Making a bootstrap see the offset charge of two capacitively coupled Josephson junctions

Superconducting islands 1 and 2 and the ground, 0, are joined by the junctions 1–2 and 2–0 (area 0.5). A junction of the default area, 1, has capacitance C and Josephson energy 0.5, in units of e²/2C. A further capacitance 0.5C joins each of 1–0 and 2–0. H = 4(n − g)ᵀc⁻¹(n − g) + V, where c is the capacitance matrix in units of C, nⱼ = −i ∂/∂φⱼ counts Cooper pairs, with no cut-off, the offset charges are g = (0.5, 0.75), and
  V = −0.25 cos φ₂ − 0.5 cos(φ₁ − φ₂).
Bound the ground energy E₀.

Bounds, including those on the charging energy, ε and the shift, are rounded outwards (lower ones down, upper ones up). Gaps and percentages come from the printed numbers.

Here c = [1.5, −1; −1, 2], so the charging energy at g = 0 is 4n₁² + 4n₁n₂ + 3n₂². With the offsets it is 4n₁² + 4n₁n₂ + 3n₂² − 7n₁ − 6.5n₂ + 4.1875. With uⱼ = exp(iφⱼ), n − g has the same commutators as n, so squares alone can't prove more than the ground energy at g = 0. But charges are integers, which makes each of these products P nonnegative:
  n₁(n₁ − 1), n₂(n₂ − 1), (n₁ + n₂ − 1)(n₁ + n₂ − 2), (n₁ − n₂)(n₁ − n₂ + 1)

Subtracting
  2n₁(n₁ − 1) + 0.2n₂(n₂ − 1) + 0.8(n₁ + n₂ − 1)(n₁ + n₂ − 2)
leaves the charging energy 1.2n₁² + 2.4n₁n₂ + 2n₂² − 2.6n₁ − 3.9n₂ + 2.5875, which is at least 0.651 for all real n. Its offset can only raise the energy, so E₀ ≥ 0.651 + min ε, where ε is the local energy of any exp F under 1.2n₁² + 2.4n₁n₂ + 2n₂² + V. Take
  F = 0.1 cos φ₂ + 0.4 cos(φ₁ − φ₂)
  ∂₁F = −0.4 sin(φ₁ − φ₂)
  ∂₂F = −0.1 sin φ₂ + 0.4 sin(φ₁ − φ₂)
  ε = −0.074 − 0.032 cos φ₁ − 0.05 cos φ₂ − 0.18 cos(φ₁ − φ₂) + 0.01 cos 2φ₂ + 0.032 cos(φ₁ − 2φ₂) + 0.064 cos(2φ₁ − 2φ₂)
A sum of squares proves ε ≥ −0.28, so E₀ ≥ 0.371. With more harmonics,
  F = 0.04 cos φ₁ + 0.11 cos φ₂ + 0.52 cos(φ₁ − φ₂) − 0.01 cos(φ₁ − 2φ₂) − 0.02 cos(2φ₁ − 2φ₂)
  ε = −0.12208 + 0.0016 cos φ₁ − 0.02168 cos φ₂ + 0.00096 cos 2φ₁ + 0.00528 cos(φ₁ + φ₂) − 0.06956 cos(φ₁ − φ₂) + 0.01162 cos 2φ₂ + 0.00352 cos(2φ₁ − φ₂) + 0.00176 cos(φ₁ − 2φ₂) + 0.04464 cos(2φ₁ − 2φ₂) − 0.00308 cos(φ₁ − 3φ₂) − 0.01184 cos(2φ₁ − 3φ₂) − 0.01664 cos(3φ₁ − 3φ₂) + 0.00022 cos(2φ₁ − 4φ₂) + 0.00064 cos(3φ₁ − 4φ₂) + 0.00064 cos(4φ₁ − 4φ₂)
Now ε ≥ −0.2, so E₀ ≥ 0.451. On the charge states (−1, 2), (0, 1), (0, 2), (1, 0), (1, 1),
  H = [6.1875, −0.25, 0, 0, 0; −0.25, 0.6875, −0.125, −0.25, 0; 0, −0.125, 3.1875, 0, −0.25; 0, −0.25, 0, 1.1875, −0.125; 0, 0, −0.25, −0.125, 1.6875],
and the vector (0.04, 1, 0.05, 0.41, 0.06) gives E₀ ≤ 0.5664.

Level L imposes ⟨O†O⟩ ≥ 0 on products of up to L of V's exponentials, or up to L − 1 and one charge, and ⟨O†PO⟩ ≥ 0 on products of up to L − 1. The duals are checked exactly. The gap is the distance to the best upper bound, relative to the shift E₀(g) − E₀(0) ≈ 0.612.

L | free moments | lower bound without P | with P | gap | seconds
1 | 15 | −0.10 | 0.42 | 0.23 | 0.03
2 | 67 | −0.05186 | 0.55986 | 0.0013 | 0.1
3 | 167 | −0.0515937 | 0.5606547 | 3.8×10⁻⁶ | 2

A trial state with all |nⱼ| ≤ 15 gives E₀ ≤ 0.5606570. At g = 0, the last bound without P and a similar trial state put E₀(0) in [−0.0515937, −0.0515923], so the shift lies in [0.6122470, 0.6122507]. At level 2 the heaviest term with P is about 1.7 O†PO, with P = n₁(n₁ − 1) and O ≈ 1 + 0.1u₂, rounded to tenths and without any smaller terms.

kept at level 2 (selected cases) | lower bound | part of the full gain
no P | −0.0519 | 0%
only ⟨P⟩ ≥ 0 | 0.5017 | 90.5%
only single islands' P | 0.4509 | 82.2%
only P = n₁(n₁ − 1) | 0.4491 | 81.9%
only P = n₂(n₂ − 1) | 0.0665 | 19.4%
only P = (n₁ + n₂ − 1)(n₁ + n₂ − 2) | 0.1121 | 26.8%
everything | 0.5598 | 100%

The last optimum without P has ⟨n⟩ = g, and its least ⟨P⟩ is ⟨n₁(n₁ − 1)⟩ = −0.24, which no integer charge allows.

As the first offset varies, with the products P shifted to follow it:

g₁ | E₀, from level 2 and a trial state
0 | [0.13095, 0.13136]
0.2 | [0.08565, 0.08629]
0.4 | [0.3389, 0.3402]
0.6 | [0.7825, 0.7845]
0.8 | [0.47963, 0.48042]